Density-matrix bounds for H₂SiPH₂ as it twists about Si–P, (7e, 6o)

The model geometry is Cs, with these bond lengths in Å: Si–P 2.26; Si–H1, Si–H2 1.50; P–H3, P–H4 1.42. Angles: H1–Si–P 108°, H3–P–Si 96°. Dihedrals: H1–Si–P–H3 169°, H2–Si–P–H3 −74°. From there the two halves turn rigidly about Si–P, until the dihedral H1–Si–P–H3 is θ = 0°, 30°, 60°, 90°, 120°, 150° and 180°. At each point H is the Coulomb Hamiltonian of 7 electrons in the 6 natural orbitals of a doublet CASSCF/cc-pVDZ solution, with 13 inner orbitals kept full. This finite model is defined by its integrals in double precision, and its lower bounds say nothing about the continuum.

Orbitals at 180° (main atomic weights):
1: σ(Si–P); P 3s 39%, P 3p 28%, Si 3p 19%
2: σ(P–H3); P 3p 44%, H3 1s 35%
3: σ(Si–P, P–H3); P 3p 66%, H3 1s 11%
4: on Si; Si 3p 71%, Si 3s 17%
5: σ*(Si–P, P–H3); P 3p 43%, H3 1s 25%, non-valence 13%
6: σ*(Si–P, P–H3); P 3p 34%, H3 1s 23%, Si 3p 15%, non-valence 15%

E(θ) is H's lowest doublet eigenvalue, in millihartree (mEh) from −631.955 hartree. The correlation energy will mean its depth below Φ, the high-spin determinant of these orbitals with most weight in that state. How do the lower bounds hold up along this path, and what do they prove about its shape?

Energy bounds are rounded outwards (lower ones down, upper ones up). The gaps and percentages that follow come from the printed numbers.

⟨H⟩ is linear in the one- and two-electron density matrices (the moments), so its minimum under conditions that every state obeys is a lower bound, here certified in interval arithmetic. The minimizing moments are called the optimum. With annihilators a, occupations n = a†a and their total N, ⟨B†B⟩ ≥ 0 for any linear combination B of monomials aa (D), a†a† (Q) or a†a (G). For aaa (T1) or a†aa (T2), the three-electron terms cancel in ⟨B†B + BB†⟩ ≥ 0. With S_z = S = 1/2, the sum rules are ⟨X(N↑ − 4)⟩ = ⟨X(N↓ − 3)⟩ = ⟨XS₊⟩ = 0 for X = 1 or a†a.

Full CI gives the trial state Ψ, which is numerically exact, so the gaps below are the lower bounds' own slack.
θ | natural occupations | weight of Φ | correlation energy | E ≤
0° | 1.99 1.98 1.98 1.00 0.03 0.02 | 0.97 | 28.9 | −24.447
30° | 1.99 1.98 1.98 1.00 0.03 0.02 | 0.97 | 28.6 | −25.817
60° | 1.99 1.98 1.98 1.00 0.03 0.02 | 0.97 | 28.4 | −26.335
90° | 1.99 1.98 1.98 1.00 0.03 0.02 | 0.97 | 28.9 | −26.149
120° | 1.99 1.98 1.98 1.00 0.03 0.02 | 0.97 | 30.0 | −27.710
150° | 1.99 1.98 1.97 1.00 0.03 0.02 | 0.97 | 30.7 | −30.149
180° | 1.99 1.98 1.97 1.00 0.03 0.02 | 0.97 | 30.6 | −30.362

Lower bounds, with each gap as a share of the correlation energy:
θ | DQ | DQG | DQG+T1 | DQG+T1+T2
0° | −49.7 (87%) | −26.389 (6.7%) | −24.873 (1.5%) | −24.455 (0.028%)
30° | −48.0 (78%) | −27.554 (6.1%) | −26.223 (1.4%) | −25.823 (0.021%)
60° | −48.5 (78%) | −28.131 (6.3%) | −26.781 (1.6%) | −26.342 (0.025%)
90° | −52.0 (89%) | −28.27 (7.3%) | −26.672 (1.8%) | −26.159 (0.035%)
120° | −57.0 (98%) | −29.93 (7.4%) | −28.235 (1.8%) | −27.724 (0.047%)
150° | −61.4 (102%) | −32.24 (6.8%) | −30.609 (1.5%) | −30.161 (0.039%)
180° | −60.8 (99.5%) | −32.343 (6.5%) | −30.757 (1.3%) | −30.372 (0.033%)
mean seconds | 0.6 | 0.8 | 1.3 | 8.6

Next is the DQG optimum, uncertified. An eigenvalue is the least value of a condition's mean square over B with coefficients of norm 1 (– if above −10⁻⁵).
θ | DQG gap | largest difference from Ψ's occupations | T1 eigenvalue | T2 eigenvalue | gap closed by T1
0° | 1.942 | 0.0024 | −0.0026 | −0.0037 | 78%
30° | 1.737 | 0.0023 | −0.0025 | −0.0036 | 77%
60° | 1.796 | 0.0023 | −0.0025 | −0.0036 | 75%
90° | 2.121 | 0.0026 | −0.0025 | −0.0038 | 75%
120° | 2.22 | 0.0025 | −0.0025 | −0.0039 | 76%
150° | 2.091 | 0.0027 | −0.0023 | −0.0036 | 78%
180° | 1.981 | 0.0026 | −0.0023 | −0.0035 | 80%

At 0°, Ψ has the leading weights |222100⟩ 0.974, |202120⟩ 0.0051, |220120⟩ 0.0045 (digits are occupations of that point's natural orbitals, in order). The DQG optimum violates T1, for example on orbitals 1 [σ(Si–P)], 2 [σ(Si–P, P–H3)], 3 [σ(P–H3)] and 5, 6 [σ*(Si–P, P–H3)]. Take B₁ = a₅↑a₃↓a₁↓, B₂ = a₆↑a₂↓a₁↓ and B₃ = a₆↑a₃↓a₁↓ (braces are anticommutators).
rounded mean of | Ψ | DQG
{B₁†, B₁} = n₁↓n₃↓n₅↑ + (1−n₁↓)(1−n₃↓)(1−n₅↑) = 1 − n₁↓ − n₃↓ − n₅↑ + n₁↓n₃↓ + n₁↓n₅↑ + n₃↓n₅↑ | 0.00736 | 0.00828
{B₂†, B₂} = n₁↓n₂↓n₆↑ + (1−n₁↓)(1−n₂↓)(1−n₆↑) | 0.00470 | 0.00377
{B₃†, B₃} = n₁↓n₃↓n₆↑ + (1−n₁↓)(1−n₃↓)(1−n₆↑) | 0.00348 | 0.00253
{B₁†, B₂} = [n₁↓ + (1−n₁↓)]a†₃↓a†₅↑a₆↑a₂↓ = a†₃↓a†₅↑a₆↑a₂↓ | 0.00322 | 0.00339
{B₁†, B₃} = [n₁↓n₃↓ − (1−n₁↓)(1−n₃↓)]a†₅↑a₆↑ = −(1 − n₁↓ − n₃↓)a†₅↑a₆↑ | −0.00360 | −0.00373
{B₂†, B₃} = [n₁↓n₆↑ − (1−n₁↓)(1−n₆↑)]a†₂↓a₃↓ = −(1 − n₁↓ − n₆↑)a†₂↓a₃↓ | 0.00052 | 0.00100
For B = B₁ − B₂ + B₃, the last column gives ⟨B†B + BB†⟩ = 0.00828 + 0.00377 + 0.00253 − 2×0.00339 − 2×0.00373 − 2×0.00100 = −0.00166, against 0.00086 in Ψ. Alone, this 3×3 block, the better of two tried, gives E ≥ −26.366, closing 1.2% of the gap.

At 120°, where the DQG gap is largest in mEh, Ψ has the leading weights |222100⟩ 0.973, |220120⟩ 0.0045, |202120⟩ 0.0041. The DQG optimum violates T1, for example on orbitals 1, 2 [σ(Si–P)], 3 [σ(P–H3)] and 5, 6 [σ*(Si–P, P–H3)]. Take B₁ = a₅↑a₃↓a₁↓, B₂ = a₆↑a₂↓a₁↓ and B₃ = a₆↑a₃↓a₁↓.
rounded mean of | Ψ | DQG
{B₁†, B₁} = n₁↓n₃↓n₅↑ + (1−n₁↓)(1−n₃↓)(1−n₅↑) = 1 − n₁↓ − n₃↓ − n₅↑ + n₁↓n₃↓ + n₁↓n₅↑ + n₃↓n₅↑ | 0.0079 | 0.0088
{B₂†, B₂} = n₁↓n₂↓n₆↑ + (1−n₁↓)(1−n₂↓)(1−n₆↑) | 0.0049 | 0.0041
{B₃†, B₃} = n₁↓n₃↓n₆↑ + (1−n₁↓)(1−n₃↓)(1−n₆↑) | 0.0039 | 0.0025
{B₁†, B₂} = [n₁↓ + (1−n₁↓)]a†₃↓a†₅↑a₆↑a₂↓ = a†₃↓a†₅↑a₆↑a₂↓ | −0.0023 | −0.0029
{B₁†, B₃} = [n₁↓n₃↓ − (1−n₁↓)(1−n₃↓)]a†₅↑a₆↑ = −(1 − n₁↓ − n₃↓)a†₅↑a₆↑ | −0.0046 | −0.0049
{B₂†, B₃} = [n₁↓n₆↑ − (1−n₁↓)(1−n₆↑)]a†₂↓a₃↓ = −(1 − n₁↓ − n₆↑)a†₂↓a₃↓ | −0.0002 | −0.0004
For B = B₁ + B₂ + 2B₃, the last column gives ⟨B†B + BB†⟩ = 0.0088 + 0.0041 + 4×0.0025 − 2×0.0029 − 4×0.0049 − 4×0.0004 = −0.0041, against 0.0046 in Ψ. Alone, this 3×3 block gives E ≥ −29.90, closing 1.4% of the gap.

That optimum also violates T2, for example on orbitals 1 [σ(Si–P)], 3 [σ(P–H3)] and 5, 6 [σ*(Si–P, P–H3)]. Take B₁ = a†₆↑a₅↓a₁↓, B₂ = a†₅↑a₆↓a₃↓ and B₃ = a†₅↑a₆↓a₁↓, with {B₁†, B₂} = 0.
rounded mean of | Ψ | DQG
{B₁†, B₁} = n₁↓n₅↓(1−n₆↑) + (1−n₁↓)(1−n₅↓)n₆↑ = n₆↑ + n₁↓n₅↓ − n₁↓n₆↑ − n₅↓n₆↑ | 0.01095 | 0.01053
{B₂†, B₂} = n₃↓(1−n₅↑)n₆↓ + (1−n₃↓)n₅↑(1−n₆↓) | 0.00799 | 0.00749
{B₃†, B₃} = n₁↓(1−n₅↑)n₆↓ + (1−n₁↓)n₅↑(1−n₆↓) | 0.00446 | 0.00322
{B₁†, B₃} = −[n₁↓ + (1−n₁↓)]a†₅↑a†₅↓a₆↓a₆↑ = −a†₅↑a†₅↓a₆↓a₆↑ | −0.00565 | −0.00546
{B₂†, B₃} = [(1−n₅↑)n₆↓ − n₅↑(1−n₆↓)]a†₃↓a₁↓ = −(n₅↑ − n₆↓)a†₃↓a₁↓ | −0.00236 | −0.00280
For B = B₁ + B₂ + 2B₃, the last column gives ⟨B†B + BB†⟩ = 0.01053 + 0.00749 + 4×0.00322 − 4×0.00546 − 4×0.00280 = −0.00214, against 0.00474 in Ψ. Alone, this 3×3 block gives E ≥ −29.91, closing 0.9% of the gap.

At 180°, Ψ has the leading weights |222100⟩ 0.971, |211111⟩ 0.0061, |220120⟩ 0.0044. The DQG optimum violates T1, for example on orbitals 1 [σ(Si–P)], 2 [σ(P–H3)], 3 [σ(Si–P, P–H3)] and 5, 6 [σ*(Si–P, P–H3)]. Take B₁ = a₅↓a₃↓a₁↓ and B₂ = a₆↓a₂↓a₁↓.
rounded mean of | Ψ | DQG
{B₁†, B₁} = n₁↓n₃↓n₅↓ + (1−n₁↓)(1−n₃↓)(1−n₅↓) = 1 − n₁↓ − n₃↓ − n₅↓ + n₁↓n₃↓ + n₁↓n₅↓ + n₃↓n₅↓ | 0.0063 | 0.0064
{B₂†, B₂} = n₁↓n₂↓n₆↓ + (1−n₁↓)(1−n₂↓)(1−n₆↓) | 0.0035 | 0.0027
{B₁†, B₂} = [n₁↓ + (1−n₁↓)]a†₃↓a†₅↓a₆↓a₂↓ = a†₃↓a†₅↓a₆↓a₂↓ | 0.0046 | 0.0049
In the last column the cross term's size exceeds the Cauchy–Schwarz limit √(0.0064×0.0027) = 0.0042. For B = B₁ − 2B₂, ⟨B†B + BB†⟩ = 0.0064 + 4×0.0027 − 4×0.0049 = −0.0024, against 0.0019 in Ψ. Alone, this 2×2 block gives E ≥ −32.321, closing 1.1% of the gap.

That optimum also violates T2, for example on orbitals 5, 6 [σ*(Si–P, P–H3)]. Take B₁ = a†₅↑a₆↓a₅↓ and B₂ = a†₆↑a₆↓a₅↓.
rounded mean of | Ψ | DQG
{B₁†, B₁} = (1−n₅↑)n₅↓n₆↓ + n₅↑(1−n₅↓)(1−n₆↓) = n₅↑ − n₅↑n₅↓ − n₅↑n₆↓ + n₅↓n₆↓ | 0.00354 | 0.00449
{B₂†, B₂} = n₅↓(1−n₆↑)n₆↓ + (1−n₅↓)n₆↑(1−n₆↓) | 0.00154 | 0.00066
{B₁†, B₂} = −[n₅↓n₆↓ − (1−n₅↓)(1−n₆↓)]a†₆↑a₅↑ = (1 − n₅↓ − n₆↓)a†₆↑a₅↑ | −0.00204 | −0.00210
In the last column the cross term's size exceeds the Cauchy–Schwarz limit √(0.00449×0.00066) = 0.00172. For B = B₁ + 2B₂, ⟨B†B + BB†⟩ = 0.00449 + 4×0.00066 − 4×0.00210 = −0.00127, against 0.00154 in Ψ. Alone, this 2×2 block gains next to nothing.

One point's lower bound and another's upper bound enclose E(0°) − E(180°), which the trial energies put at 5.915.
conditions | at least | at most | width over that
DQG | −26.389 − (−30.362) = 3.973 | −24.447 − (−32.343) = 7.896 | 66%
DQG+T1 | −24.873 − (−30.362) = 5.489 | −24.447 − (−30.757) = 6.31 | 14%
DQG+T1+T2 | −24.455 − (−30.362) = 5.907 | −24.447 − (−30.372) = 5.925 | 0.30%
DQG+T1+T2 proves that 180° is the lowest of these points in this orbital space, whereas DQG+T1 cannot rule out 150°.